Lehmann's bounds on two ³A′ levels of He₃⁴⁺ (triangle with sides R and 3R/2 at 90°, R = 1.25 bohr)

Two electrons move in the continuum around fixed nuclei: He(1) is a distance R from He(2) and He(3) is 3R/2 from it, at an angle of 90°, where R = 1.25. In atomic units Ĥ = h₁ + h₂ + 1/r₁₂, with h = −∇²/2 − 2/r_He(1) − 2/r_He(2) − 2/r_He(3). Energies omit the nuclear repulsion, 4/1.25 + 4/1.875 + 4/2.2535 ≈ 7.108. The point group is Cs, with He(1) at (1.04, 0, 0), He(2) at (0.04, −0.75, 0) and He(3) at (−1.08, 0.75, 0). In the sector ³A′ (totally symmetric), the levels are E₀ ≤ E₁ ≤ …, with each multiplet counted once. Enclose the lowest few together.

Energy bounds are rounded outwards (lower ones and ρ down, upper ones up), and certified gaps are rounded up. The height above E₀ and its percentage come from the printed bounds.

The states of h below −1.52 are counted by the eigenvalues above 1 of its Birman–Schwinger kernel. Expanding that in 1518 Sturmians, with a bound on the rest, shows that eigenvalue number 13 is at most 0.944, so there are only 12: 9×a′ + 3×a″. Gaussian orbitals |i⟩ approximate those, and 3×a″ + 8×a′ more allow for correlation. Bounds on their residuals prove h ≥ Σ eᵢ|i⟩⟨i| − 1.52(1 − P), where P projects on all 23. These are the main ones used below, with their radius about the centre of charge, their mean inverse distance from each kind of centre (which shows where they sit) and their e:

orbital | √⟨r²⟩ | ⟨1/r_He(1)⟩ | ⟨1/r_He(2)⟩ | ⟨1/r_He(3)⟩ | e
1a′ | 1.03 | 1.36 | 1.58 | 0.57 | −5.013
2a′ | 1.42 | 0.80 | 0.63 | 1.73 | −3.965
3a′ | 1.29 | 1.29 | 1.41 | 0.71 | −3.686
4a′ | 1.7 | 0.76 | 0.71 | 0.72 | −2.389
5a′ | 2.1 | 0.51 | 0.69 | 0.59 | −2.074
6a′ | 2.1 | 0.62 | 0.54 | 0.56 | −2.039
7a′ | 2.4 | 0.53 | 0.58 | 0.50 | −1.736

Without repulsion a configuration has its bare energy, the sum of its e. A state with an electron outside P is only known to lie above −5.013 − 1.52 = −6.533, a ceiling on every bound from these orbitals. Bazley's projection restores part of the repulsion: by Cauchy–Schwarz, 1/r₁₂ is at least the operator that is (Q r₁₂ Q)⁻¹ on a set Q of configurations and 0 elsewhere, so that replacement lowers every level.

Alone in Q, a configuration is lifted by 1/⟨r₁₂⟩, which is less than its true ⟨1/r₁₂⟩, while the others stay at their bare energies. The lowest few are:

sector | configuration | bare | ⟨r₁₂⟩ | bare + 1/⟨r₁₂⟩ | ⟨1/r₁₂⟩
³A′ | 1a′ 2a′ | −5.013 − 3.965 = −8.978 | 1.989 | −8.48 | 0.563
³A′ | 1a′ 3a′ | −5.013 − 3.686 = −8.699 | 1.632 | −8.09 | 0.701
³A′ | 2a′ 3a′ | −3.965 − 3.686 = −7.651 | 2.136 | −7.18 | 0.523
³A′ | 1a′ 4a′ | −5.013 − 2.389 = −7.402 | 1.838 | −6.86 | 0.642
³A′ | 1a′ 5a′ | −5.013 − 2.074 = −7.087 | 2.201 | −6.63 | 0.531
³A′ | 1a′ 6a′ | −5.013 − 2.039 = −7.052 | 2.254 | −6.61 | 0.517
³A′ | 1a′ 7a′ | −5.013 − 1.736 = −6.749 | 2.429 | −6.34 | 0.499

That projection supplies a ρ ≤ Eₙ. Take the lowest n Ritz functions ψ of K correlated Gaussians, with upper bounds λ and residuals r = (Ĥ − λ)ψ. If their matrix of (Ĥ − x)(Ĥ − ρ) has k negative eigenvalues, then at least k levels lie between x and ρ, so Eₙ₋ₖ > x. That is Lehmann's bound. Even with half its kinetic energy, h is certified to stay above −7.4. So with T the electrons' kinetic energy and any s > 0, Ĥ + c ≥ (T + s)/2 for c = 14.8 + s/2. Dividing the product by Ĥ + c gives a weighted bound, in which (ρ + c)μ takes the place of ‖r‖² when x is near λ, for a certified μ ≥ 2⟨r|(T + s)⁻¹|r⟩. For comparison, "one by one" estimates the gap from applying that to single functions from the top down, each taking as its ρ the better of the result for the level above and Bazley's bound on it.

³A′ has 17·16/2 (a′⊗a′) + 6·5/2 (a″⊗a″) = 151 configurations. With Q made from the lowest orbitals:

orbitals | size of Q | E₀ ≥ | E₁ ≥ | E₂ ≥
2 | 1 | −8.699 | −8.476 | −7.651
3 | 3 | −8.475 | −8.076 | −7.402
6 | 10 | −8.461 | −8.066 | −7.171
9 | 22 | −8.457 | −8.060 | −7.167
12 | 39 | −8.454 | −8.053 | −7.160
17 | 84 | −8.447 | −8.045 | −7.153
23 | 151 | −8.441 | −8.022 | −7.142

Take n = 2, ρ = −7.142, s = 2 and c = 15.8. In brackets is each Ritz value's gap to its weighted lower bound, with both rounded outwards:

K | λ₀ | λ₁ | seconds
8 | −8.283 (1.829) | −7.879 (1.853) | 0.1
16 | −8.399 (0.590) | −7.947 (0.904) | 0.2
32 | −8.422 (0.166) | −7.997 (0.209) | 0.5
64 | −8.4320 (0.0263) | −8.004 (0.052) | 1.7
128 | −8.4334 (0.0043) | −8.0067 (0.0081) | 5.3
256 | −8.43365 (0.00063) | −8.0070 (0.0012) | 25

At K = 256, the certified gaps compare with the estimates from the matrix's diagonal alone:

level | ‖r‖²/(ρ − λ) | unweighted gap | μ(ρ + c)/(ρ − λ) | weighted gap | one by one
E₀ | 0.404/1.29165 ≈ 0.31 | 0.32 | 9.23×10⁻⁵·8.658/1.29165 ≈ 0.00062 | 0.00063 | 0.0017
E₁ | 0.389/0.8650 ≈ 0.45 | 0.45 | 0.000110·8.658/0.8650 ≈ 0.0011 | 0.0012 | 0.0011

level | leading configurations (uncertified) | best enclosure | height above E₀
E₀ | 1a′ 2a′ 97% | [−8.43428, −8.43365] | —
E₁ | 1a′ 3a′ 97% | [−8.0082, −8.0070] | [0.42545, 0.42728] (±0.21%)